Ising network of seven spins with a uniform cavity mode

With Pauli matrices X, Y, Z, and no cut-off on the quanta, whose energy is the unit,
H = h + a†a + gV(a + a†), g = 0.3,
h = 0.25(X₁ + X₂ + X₃ + X₄ + X₅ + X₆ + X₇) + Z₁Z₂ + Z₂Z₃ + Z₃Z₄ + Z₃Z₆ + Z₄Z₅ + Z₄Z₇ + Z₅Z₆ + Z₆Z₇,
V = X₁ + X₂ + X₃ + X₄ + X₅ + X₆ + X₇.
Enclose the lowest energy E.

Bounds are rounded outwards (lower ones down, upper ones up). Gaps come from the printed numbers.

h has the lowest level −8.110. With |A|² = A†A, dropping |a + gV|² leaves h − 0.09V² ≥ −9.096, where
V² = 7 + 2(X₁X₂ + X₁X₃ + X₁X₄ + X₁X₅ + X₁X₆ + X₁X₇ + X₂X₃ + X₂X₄ + X₂X₅ + X₂X₆ + X₂X₇ + X₃X₄ + X₃X₅ + X₃X₆ + X₃X₇ + X₄X₅ + X₄X₆ + X₄X₇ + X₅X₆ + X₅X₇ + X₆X₇).
The bound ignores the commutators
C = [h, V] = 2i(Y₁Z₂ + Z₁Y₂ + Y₂Z₃ + Z₂Y₃ + Y₃Z₄ + Z₃Y₄ + Y₃Z₆ + Z₃Y₆ + Y₄Z₅ + Z₄Y₅ + Y₄Z₇ + Z₄Y₇ + Y₅Z₆ + Z₅Y₆ + Y₆Z₇ + Z₆Y₇),
D = [V, C] = 8(Y₁Y₂ − Z₁Z₂ + Y₂Y₃ − Z₂Z₃ + Y₃Y₄ − Z₃Z₄ + Y₃Y₆ − Z₃Z₆ + Y₄Y₅ − Z₄Z₅ + Y₄Y₇ − Z₄Z₇ + Y₅Y₆ − Z₅Z₆ + Y₆Y₇ − Z₆Z₇),
C†C = 64 + 8(X₁X₂ + Y₁Y₃ + Z₁Z₃ + X₂X₃ + Y₂Y₄ + Z₂Z₄ + Y₂Y₆ + Z₂Z₆ + X₃X₄ + X₃X₆ + X₄X₅ + X₄X₇ + X₅X₆ + X₆X₇) + 16(Y₃Y₅ + Z₃Z₅ + Y₃Y₇ + Z₃Z₇ + Y₅Y₇ + Z₅Z₇) + 24(Y₄Y₆ + Z₄Z₆) + 8(Y₁Z₂Y₃Z₄ + Y₁Z₂Z₃Y₄ + Z₁Y₂Y₃Z₄ + Z₁Y₂Z₃Y₄ + Y₁Z₂Y₃Z₆ + Y₁Z₂Z₃Y₆ + Z₁Y₂Y₃Z₆ + Z₁Y₂Z₃Y₆ + Y₁Z₂Y₄Z₅ + Y₁Z₂Z₄Y₅ + Z₁Y₂Y₄Z₅ + Z₁Y₂Z₄Y₅ + Y₁Z₂Y₄Z₇ + Y₁Z₂Z₄Y₇ + Z₁Y₂Y₄Z₇ + Z₁Y₂Z₄Y₇ + Y₁Z₂Y₅Z₆ + Y₁Z₂Z₅Y₆ + Z₁Y₂Y₅Z₆ + Z₁Y₂Z₅Y₆ + Y₁Z₂Y₆Z₇ + Y₁Z₂Z₆Y₇ + Z₁Y₂Y₆Z₇ + Z₁Y₂Z₆Y₇ + Y₂Z₃Y₄Z₅ + Y₂Z₃Z₄Y₅ + Z₂Y₃Y₄Z₅ + Z₂Y₃Z₄Y₅ + Y₂Z₃Y₄Z₇ + Y₂Z₃Z₄Y₇ + Z₂Y₃Y₄Z₇ + Z₂Y₃Z₄Y₇ + Y₂Z₃Y₅Z₆ + Y₂Z₃Z₅Y₆ + Z₂Y₃Y₅Z₆ + Z₂Y₃Z₅Y₆ + Y₂Z₃Y₆Z₇ + Y₂Z₃Z₆Y₇ + Z₂Y₃Y₆Z₇ + Z₂Y₃Z₆Y₇ + Y₃Y₄Z₅Z₆ + Y₃Z₄Z₅Y₆ + Z₃Y₄Y₅Z₆ + Z₃Z₄Y₅Y₆ + Y₃Y₄Z₆Z₇ + Y₃Z₄Y₆Z₇ + Z₃Y₄Z₆Y₇ + Z₃Z₄Y₆Y₇ + Y₄Y₅Z₆Z₇ + Y₄Z₅Z₆Y₇ + Z₄Y₅Y₆Z₇ + Z₄Z₅Y₆Y₇) + 16(Y₃Z₄Y₅Z₆ + Z₃Y₄Z₅Y₆ + Y₃Z₄Z₆Y₇ + Z₃Y₄Y₆Z₇ + Y₄Z₅Y₆Z₇ + Z₄Y₅Z₆Y₇).

Eigenstates have ⟨[H, Va]⟩ = ⟨(C − V)a − gV²⟩ = 0. Adding cg times this and its adjoint turns the square into |a + g(1 − c)V − gcC|², and leaves h − g²[(1 + c²)V² − c(1 − c)D + c²C†C]. Its lowest level, a lower bound on E for any c, is at least −8.852 at c = 0.05, −8.706 at 0.1, −8.663 at 0.15, −8.730 at 0.2 and −8.924 at 0.25 (near the best of eleven values tried, 60 ms in all). For c = 0.15 the operator is
h − 0.092025V² + 0.011475D − 0.002025C†C.

The adiabatic bound works with the coordinate q = (a + a†)/2 instead. The zero-point energy of an oscillator of frequency κ gives a†a ≥ (1 − κ²)q² − (1 − κ)/2, and what is left can be minimized at each q. The lowest level of h + 0.6qV is concave in q, so it lies above its chords, and its slope is at most 4.2 in size. At q = −2.8, −2.4, …, 2.8 it is at least −11.802, −10.614, −9.638, −8.9, −8.39, −8.093, −8.001, −8.11, −8.424, −8.952, −9.71, −10.705, −11.909, −13.264, −14.717. With κ = 0.25 the worst piece is −7.436 − 1.895q + 0.9375q² − 0.375, at q ≈ 1.011, so E ≥ −8.769. A finer and wider grid gives −8.741 at κ = 0.25, and a coherent state at q = 0.8 gives E ≤ −8.311.

Ritz gives −8.305 with 1 quantum, −8.389 with 2, −8.462 with 4 and −8.48977 with 8. From below, E ≥ x if every 128×128 pivot Fₙ = h + n − x − (n + 1)g²VFₙ₊₁⁻¹V is positive, where a completed square shows Fₙ ≥ n/2 for large n. With that and Ritz at 29 quanta, E is in [−8.4906380, −8.4906379] (0.5 s). Relative to the shift from h's level (≈ 0.381) the gaps are 159% (square), 45% (commutator) and 66% (adiabatic).

uncertified means | h | V² | D | C†C
lowest level at c = 0 | −7.56 | 17.06 | 64.99 | 124.54
at c = 0.15 | −7.44 | 18.03 | 61.74 | 133.22
Ritz state, with ⟨a†a⟩ ≈ 0.80 | −7.42 | 16.21 | 59.36 | 151.18

As g varies, with the lower bounds on the left:
g | square | commutator (c) | adiabatic (κ) | E | coherent state
0.075 | −8.154 | −8.130 (0.15) | −8.188 (0.92) | [−8.122, −8.121] | −8.114
0.15 | −8.295 | −8.193 (0.15) | −8.298 (0.8) | [−8.163, −8.162] | −8.130
0.225 | −8.566 | −8.325 (0.15) | −8.453 (0.55) | [−8.251, −8.250] | −8.170
0.3 | −9.096 | −8.663 (0.15) | −8.741 (0.25) | [−8.491, −8.490] | −8.311
0.45 | −12.721 | −12.504 (0.05) | −12.875 (0.05) | [−12.399, −12.398] | −12.375
0.6 | −19.941 | −19.827 (0.03) | −20.279 (0) | [−19.785, −19.784] | −19.769